Is Seidl's plan optimal for three electrons with a softened Coulomb repulsion?

On a continuous line, the unit cells from x = 0 to 10 have constant densities ρ = A 0.85, B 0.6, C 0.45, D 0.35, E 0.25, F 0.15, G 0.15, H 0.1, J 0.05, K 0.05. Pairs at distance d repel with w = 1/√(d² + 6.25). V is the least mean repulsion of any plan, a joint distribution of the 3 positions with density ρ.

Bounds on V are rounded outwards (lower ones down, upper ones up), and percentages come from the printed numbers. Numbers after “at least” are rounded down, and those after “within” up, as is the constant κ.

With ∫xρ = 8.25 and ∫x²ρ = 38.60, the mean d² of a pair is at most (38.60 − 68.06/3) ≈ 15.9, which would need a fixed centre of mass. As w is falling and convex in d², V ≥ 0.637.

The running totals of ρ are 0.85, 1.45, 1.9, 2.25, 2.5, 2.65, 2.8, 2.9, 2.95, 3. Seidl's plan puts particles where they reach t, t + 1 and t + 2, for t uniform in (0, 1), moving linearly through
t | positions | repulsion, at the unrounded positions
0 | 0, 1.25, 3.29 | 0.910
0.25 | 0.29, 1.67, 4 | 0.867
0.45 | 0.53, 2, 4.8 | 0.813
0.5 | 0.59, 2.11, 5 | 0.801
0.65 | 0.76, 2.44, 6 | 0.734
0.8 | 0.94, 2.78, 7 | 0.679
0.85 | 1, 2.89, 7.5 | 0.653
0.9 | 1.08, 3, 8 | 0.632
0.95 | 1.17, 3.14, 9 | 0.592
1 | 1.25, 3.29, 10 | 0.560
Integrating over t gives V ≤ 0.7759477. The plan would be optimal if w were convex in d, but w is concave below d ≈ 1.77. The tangent at d = 3.19 stays under w down to 0, and using it on that stretch makes w convex and gives V ≥ 0.7596397. The two differ because neighbours come within 1.25.

A plan on cell centres becomes a continuous one, with the same distances, when all particles slide together across their cells. This one gives V ≤ 0.7853:
probability | cells | d | repulsion, rounded
0.25 | ABD | 1, 3, 2 | 0.3714 + 0.2561 + 0.3123 = 0.9398
0.15 | ABE | 1, 4, 3 | 0.3714 + 0.2120 + 0.2561 = 0.8395
0.05 | ACE | 2, 4, 2 | 0.3123 + 0.2120 + 0.3123 = 0.8366
0.15 | ACF | 2, 5, 3 | 0.3123 + 0.1789 + 0.2561 = 0.7473
0.15 | ACG | 2, 6, 4 | 0.3123 + 0.1538 + 0.2120 = 0.6781
0.1 | ACH | 2, 7, 5 | 0.3123 + 0.1345 + 0.1789 = 0.6257
0.05 | BBE | 0, 3, 3 | 0.4000 + 0.2561 + 0.2561 = 0.9122
0.05 | BDJ | 2, 7, 5 | 0.3123 + 0.1345 + 0.1789 = 0.6257
0.05 | BDK | 2, 8, 6 | 0.3123 + 0.1193 + 0.1538 = 0.5854

For a lower bound, take any plan and round each coordinate up or down at random, independently and without bias, to a mesh of spacing h. That adds a variance of h²/6 on average, so if w″ ≤ κ the repulsion rises by at most κh²/6 for each pair, or κh²/2 in all. Here w″ peaks at d² = 9.375, and κ = 0.013 suffices. Whatever the plan, each cell's weight goes equally to its ends, giving node occupations m. So for any potential u on the nodes, the rounded plan costs at least the mesh bound, Σmu + min(repulsion − Σu), minimized over all their configurations. For h = 1, with an optimal u rounded:
x = 0, 1, 2, 3, 4, 5, 6, 7, 8, 9, 10: m = 0.425, 0.725, 0.525, 0.4, 0.3, 0.2, 0.15, 0.125, 0.075, 0.05, 0.025; u = 0.3755, 0.4596, 0.4682, 0.4423, 0.3409, 0.2515, 0.1824, 0.1243, 0.0718, 0.0316, 0
Rounded down, Σmu is 1.11795 and the minimum is −0.34801, with particles at 1, 3 and 7.

Finer meshes, with upper bounds from sliding plans across cells of side h (the best of which stands for V in gap/V), give
h | nodes | mesh bound | κh²/2, rounded up | V ≥ | V ≤ | gap/V | time
1 | 11 | 0.7699 | 0.0065 | 0.7634 | 0.7853 | 2.8% | 0.01 s
1/2 | 21 | 0.7738 | 0.0017 | 0.7721 | 0.7774 | 0.68% | 0.01 s
1/4 | 41 | 0.77495 | 0.00041 | 0.77454 | 0.77574 | 0.15% | 0.03 s
1/8 | 81 | 0.77512 | 0.00011 | 0.77501 | 0.77537 | 0.046% | 0.1 s
1/16 | 161 | 0.775194 | 0.000026 | 0.775168 | 0.775248 | 0.010% | 0.4 s
1/32 | 321 | 0.7752103 | 0.0000064 | 0.7752039 | 0.7752207 | 0.0022% | 3 s

In the finest mesh plan, particles come as close as 0.031, and the centre of mass has variance 0.70, against 0.78 in Seidl's. A particle's mean distance to its nearest neighbour, by its cell, is (uncertified)
cell | A | B | C | D | E | F | G | H | J | K
Seidl's plan | 1.51 | 1.51 | 1.70 | 2.12 | 2.62 | 3.22 | 3.89 | 4.61 | 5.43 | 6.29
mesh plan | 1.73 | 1.05 | 1.84 | 2.04 | 2.81 | 3.22 | 3.89 | 4.61 | 5.43 | 6.29

The best of these bounds are 0.7752039 ≤ V ≤ 0.7752207, so Seidl's plan is too high by at least 0.093%. Changing the range in w = 1/√(d² + s), and taking the better of the mesh h = 1/16 and the bounds from Seidl's plan:
s | V ≥ | V ≤ | Seidl's plan | which is
1 | 1.067349 | 1.067352 | 1.067352 | within 0.00029%, but not proved optimal
2.25 | 0.96057 | 0.96068 | 0.96068 | within 0.012%, but not proved optimal
16 | 0.58385 | 0.58389 | 0.58724 | too high by at least 0.57%
56.25 | 0.3611613 | 0.3611684 | 0.3635168 | too high by at least 0.65%